Error bounds on the dipole moment μ_z of OF

OF has a bond of 1.35 Å, with z pointing from O to F. Ĥ is the Coulomb Hamiltonian of 9 electrons (8 more are frozen) in 8 orbitals: 1π⁴ 5σ² 2π³ of Hartree–Fock (ROHF) in cc-pVTZ, and the 3 virtual combinations with the largest summed exchange integrals with them. Its rounded integrals define a finite-basis problem, not the continuum one. Energies are in mEh, with totals counted from E(ROHF) = −174.186 Eh. The spin-averaged Fock levels are 1π −773/−735, 5σ −728 (53% on F), 2π −560/−284, 6σ 936 (58% on O) and 1δ 5849. Percentages are uncertified weights of orbitals on atoms and, below, of vectors in excitations i → a of the ROHF determinant (only the largest are listed).

ψ is the lowest of 588 ²B₂ states (in C₂v), and A is the dipole moment μ_z, Σqz over all charges q, about the centre of nuclear charge (in D). Operators are projected on these states. Enclose ⟨A⟩ in ψ from the means E, a and standard deviations σ, Δ of Ĥ, A in trial states φ: configuration interaction truncated by excitation rank. A sharp floor under the second level may be used. Bounds are rounded outwards. Widths are taken from the printed bounds; other table entries, intermediate steps and diagnostics use unrounded values.

As an exception, ratios quoted in the text come from the printed numbers. Bounds on sin θ and the margin after ± are rounded up, and the worst-case cos θ down.

The one-electron matrix of A has the rounded eigenvalues −3.08 (×2), −3.04, −3.01, −2.5, 2.82, 3.44, 3.45, and the frozen electrons add 0.70. Filling the unrounded ones from either end with 5 up spins and 4 down spins gives A₋ = −26.3 ≤ A ≤ A₊ = 12.2. Shell by shell, ROHF gives 0.697 (frozen electrons) − 4×1.951 (1π) + 2×0.145 (5σ) + 3×2.119 (2π) ≈ −0.46. The determinant's Δ² = 2×2.66² (5σ → 6σ) + 1.39² (1π → 2π) ≈ 4.01², and its σ² = 511² is 47% 1π² → 1δ², 20% 5σ² → 6σ² and 20% 1π 2π → 1δ². The second ²B₂ level (90% 1π → 2π), rounded down, is β = 300. A verified Cholesky factorization of Ĥ − β plus a rank-one term proves that only ψ lies below it (this step needs the whole matrix, and is not timed below).

Write ψ = φ cos θ + χ sin θ, with χ ⊥ φ. Any admixture of levels above β adds to the spread of φ's energy, so (Temple, Eckart) tan θ ≤ σ/(β − E), which for CISD is 63.13/(300 + 46.3): at worst, sin θ = 0.1794 and cos θ = 0.9837. If B ⪰ 0 has mean b in φ, Cauchy–Schwarz gives ⟨B⟩ ≥ ⟨ψ|B|φ⟩²/b ≥ (b cos θ − Δ sin θ)²/b for a positive bracket (Weinhold). Here a = −0.31 and Δ = 3.648. For B = A + 26.3 the bracket is 25.99×0.9837 − 3.648×0.1794 = 24.91, so ⟨A⟩ ≥ −26.3 + 24.91²/25.99 ≈ −2.5. For B = 12.2 − A the bracket is 12.51×0.9837 − 3.648×0.1794 = 11.65, so ⟨A⟩ ≤ 12.2 − 11.65²/12.51 ≈ 1.4. Without Δ, the bound a ± (A₊ − A₋) sin θ = −0.31 ± 6.91 is 3.5 times as wide.

The same steps for each trial state, with the milliseconds taken to find it, give:
φ | dimension | ms | E | σ | a | Δ | sin θ ≤ | lower | upper
ROHF | 1 | <0.1 | 0.0 | 511 | −0.46 | 4.01 | 0.863 | −22.8 | 11.6
CIS | 6 | 0.2 | −0.1 | 511 | −0.46 | 4.01 | 0.863 | −22.8 | 11.6
CISD | 78 | 0.6 | −46.3 | 63.1 | −0.31 | 3.65 | 0.180 | −2.5 | 1.4
CISDT | 246 | 4 | −46.5 | 55.2 | −0.31 | 3.64 | 0.158 | −2.1 | 1.1
CISDTQ | 460 | 17 | −46.7 | 2.60 | −0.31 | 3.64 | 0.00752 | −0.37 | −0.25
CISDTQ5 | 568 | 29 | −46.7 | 1.47 | −0.314 | 3.64 | 0.00426 | −0.346 | −0.282
CISDTQ56 | 587 | 33 | −46.7 | 0.00255 | −0.31395 | 3.64 | 7.37×10⁻⁶ | −0.31401 | −0.31389

The ROHF value, −0.460594, is first excluded by CISDTQ, and CISDTQ56 proves that correlation in this space raises ⟨A⟩ by 0.14658 to 0.14671 D. ⟨A⟩ is negative, as CISDTQ is the first to prove, so that the F end is the negative one. The width at CISDTQ56 is 0.082% of 0.147, the distance from ROHF's −0.461 to the uncertified true −0.314.

Diagonalization (uncertified) gives E₀ = −46.70 and ⟨A⟩ = −0.313949, and locates the slack. For some of the trial states, the table compares the bound on sin θ that an exact E₀ would allow with the true value, and then shows what the error χ is made of and how much it changes ⟨A⟩:
φ | E − E₀ | Eckart's √((E − E₀)/(β − E₀)) | true sin θ | χ | unsigned cosine of χ and (A − a)φ | linear term, sin 2θ ⟨χ, Aφ⟩ | ⟨A⟩ − a
CISD | 0.39 | 0.034 | 0.0085 | 74% triples | 0.093 | −0.0057 | −0.0056
CISDT | 0.21 | 0.025 | 0.0039 | 96% quadruples | 0.020 | 0.00057 | 0.00059
CISDTQ | 0.00039 | 0.0011 | 0.00016 | 86% 5-fold excitations | 0.025 | −2.9×10⁻⁵ | −2.9×10⁻⁵
CISDTQ5 | 8.3×10⁻⁵ | 0.00049 | 5.6×10⁻⁵ | 99.9% 6-fold excitations | 0.00098 | −4.0×10⁻⁷ | −4.0×10⁻⁷

At CISDT, the bound on sin θ is 41 times the truth: it allows for an error only 347 above E₀, while the root-mean-square excitation is 14300. For CISDT, (A − a)φ is 98% singles and χ mainly quadruples, and taking the two as parallel overstates the linear term 50-fold.

With CISDTQ56's sin θ ≤ 7.37×10⁻⁶, other observables are bounded too:
observable | range | ROHF | a | Δ | lower | upper
electric field gradient at O, Σq(3z² − r²)/r⁵ over all other charges q, about that nucleus (in a.u.) | [−10.2, 8.1] | 3.1402 | 3.229835 | 2.95 | 3.229791 | 3.229879
quadrupole moment Θ_zz, ½Σq(3z² − r²) over all charges q, about the centre of nuclear charge (in ea₀²) | [−2.62, 4.03] | 0.0374 | 0.082991 | 0.458 | 0.082984 | 0.082999

Varying O–F, with new orbitals, CISDTQ56 gives:
O–F | β − E | σ | sin θ ≤ | range | a | Δ | lower | upper
1.20 Å | 426 | 0.00181 | 4.26×10⁻⁶ | [−23.8, 11.6] | 0.175138 | 3.35 | 0.175109 | 0.175167
1.35 Å | 347 | 0.00255 | 7.37×10⁻⁶ | [−26.3, 12.2] | −0.31395 | 3.64 | −0.31401 | −0.31389
1.60 Å | 257 | 0.00310 | 1.21×10⁻⁵ | [−30.7, 13.9] | −1.01167 | 3.99 | −1.01177 | −1.01156
1.80 Å | 211 | 0.00289 | 1.37×10⁻⁵ | [−34.4, 15.5] | −1.46906 | 4.22 | −1.46918 | −1.46894
2.20 Å | 157 | 0.00190 | 1.21×10⁻⁵ | [−42, 19] | −2.14382 | 4.70 | −2.14394 | −2.14370

So ⟨A⟩ falls at each step from 1.20 Å to 2.20 Å, and it has opposite signs at 1.20 Å and 1.35 Å.